A one-dimensional cluster A₂B₂ with contact forces

The real line holds two bosons A of mass 9 and two bosons B of mass 1. H = Σpᵢ²/2mᵢ + Σgᵢⱼδ(xᵢ − xⱼ) over six pairs (ħ = 1), where g(AA) = 0, g(AB) = −2 and g(BB) = −3. Is A₂B₂ stable, and where is the bottom E of its spectrum?

Decimal bounds, including those on the margin of stability, are rounded outwards (lower ones down, upper ones up). Percentages come from the printed bounds.

A pair of reduced mass μ has the cusp exp(−κ|x|), with κ = −μg: κ(AA) = 0 × 9/2 = 0, κ(AB) = 2 × 9/10 = 9/5 and κ(BB) = 3 × 1/2 = 3/2. So AB is bound at −½ × 9/5 × 2 = −9/5 and B₂ is bound at −½ × 3/2 × 3 = −9/4.

Hall–Post: the internal kinetic energy is the sum of the pairs' relative ones with weights (mᵢ + mⱼ)/20, and each weight divides that pair's energy. That gives E ≥ −4 × (9/5)/(1/2) − (9/4)/(1/10) = −369/10 = −36.9000.

Barta: E is at least the least Hψ/ψ of any positive ψ. The product ψ of the six cusps cancels every δ, and decays in each gap at the rate a = Σκ of the pairs spanning it. With vᵢ = −∂ᵢ ln ψ/mᵢ, the four orderings up to reflection have
ordering | a | v | Hψ/ψ = −Σ½mv² | probability
AABB | 18/5, 36/5, 51/10 | −2/5, −2/5, 21/10, 51/10 | −18/25 − 18/25 − 441/200 − 2601/200 = −333/20 | 289/1130
ABAB | 18/5, 51/10, 51/10 | −2/5, −3/2, 0, 51/10 | −18/25 − 9/8 − 2601/200 = −297/20 | 204/565
ABBA | 18/5, 51/10, 18/5 | −2/5, −3/2, 3/2, 2/5 | −18/25 − 9/8 − 9/8 − 18/25 = −369/100 | 289/1130
BAAB | 51/10, 51/10, 51/10 | −51/10, 0, 0, 51/10 | −2601/200 − 2601/200 = −2601/100 | 72/565
The least value, in BAAB, proves E ≥ −2601/100 = −26.0100. The probabilities go as 1/Πa, halved for ABBA and BAAB with no separate mirror image, and averaging gives E ≤ −6273/452 ≤ −13.8783.

The v need not be a gradient. Squaring ∂ᵢ + mᵢvᵢ proves E ≥ −max Σ½mv² whenever the separation speeds of two neighbours, before and after their exchange, add up to at least −2g: 0 for AA, 4 for AB and 6 for BB. The optimum rounds to this, with v reversed and negated in mirror images.
ordering | v | Σ½mv²
AABB | −0.4, −0.4, 2.1, 5.1 | 16.65
ABAB | −0.92, −1, 0.5, 4.74 | 16.6676
ABBA | −1.26, −1.5, 1.5, 1.26 | 16.5384
BAAB | −4.08, 0, 0, 4.08 | 16.6464
In AABB, for instance, AA has 2 × 0 = 0, AB has 2.5 + 1.5 = 4 with ABAB and BB has 2 × 3 = 6. Hence E ≥ −16.6676.

For an upper bound, let the rate in a gap depend freely on the two groups that it separates: a = 6.2 for A–AB₂, 4.7 for B–A₂B, 7.1 for A₂–B₂ and 7.3 for AB–AB.
ordering | probability, rounded to sum to 1 | v | Σ½mv² | contacts Σga
AABB | 0.3352 | −31/45, −0.1, 2.4, 4.7 | 16.11 | −14.2 − 14.1 = −28.3
ABAB | 0.3261 | −31/45, −1.1, 13/45, 4.7 | 14.16 | −12.4 − 14.6 − 9.4 = −36.4
ABBA | 0.1236 | −31/45, −1.1, 1.1, 31/45 | 5.481 | −12.4 − 21.9 − 12.4 = −46.7
BAAB | 0.2151 | −4.7, −13/45, 13/45, 4.7 | 22.84 | −9.4 − 9.4 = −18.8
The unrounded entries give E ≤ −15.5651, and sums of 3, 8 and 24 such functions, with identical particles told apart and then symmetrized, give −15.6326, −15.8632 and −15.9107 (0.99 s).

Against E ≤ −15.9107, relative gaps are 132% for Hall–Post, 63% for Barta and 4.6% for the unrounded v, whose bound is −16.6474 (7 ms). Uncertified, the optimum's multipliers (and the trial state) give probability 0.367 (0.342) to AABB, 0.285 (0.321) to ABAB and 0.289 (0.238) to BAAB, the trial state's three likeliest orderings, while ⟨δ⟩ is 2.50 (3.34) for AA, 3.17 (3.02) for AB and 2.63 (2.54) for BB.

The same bound on the fragments gives thresholds of at least −8.0507 for A + AB₂, at least −5.0144 for B + A₂B, −18/5 for AB + AB and −9/4 for A₂ + B₂. So A₂B₂ is stable, by at least 7.8600, or about 49% of |E|.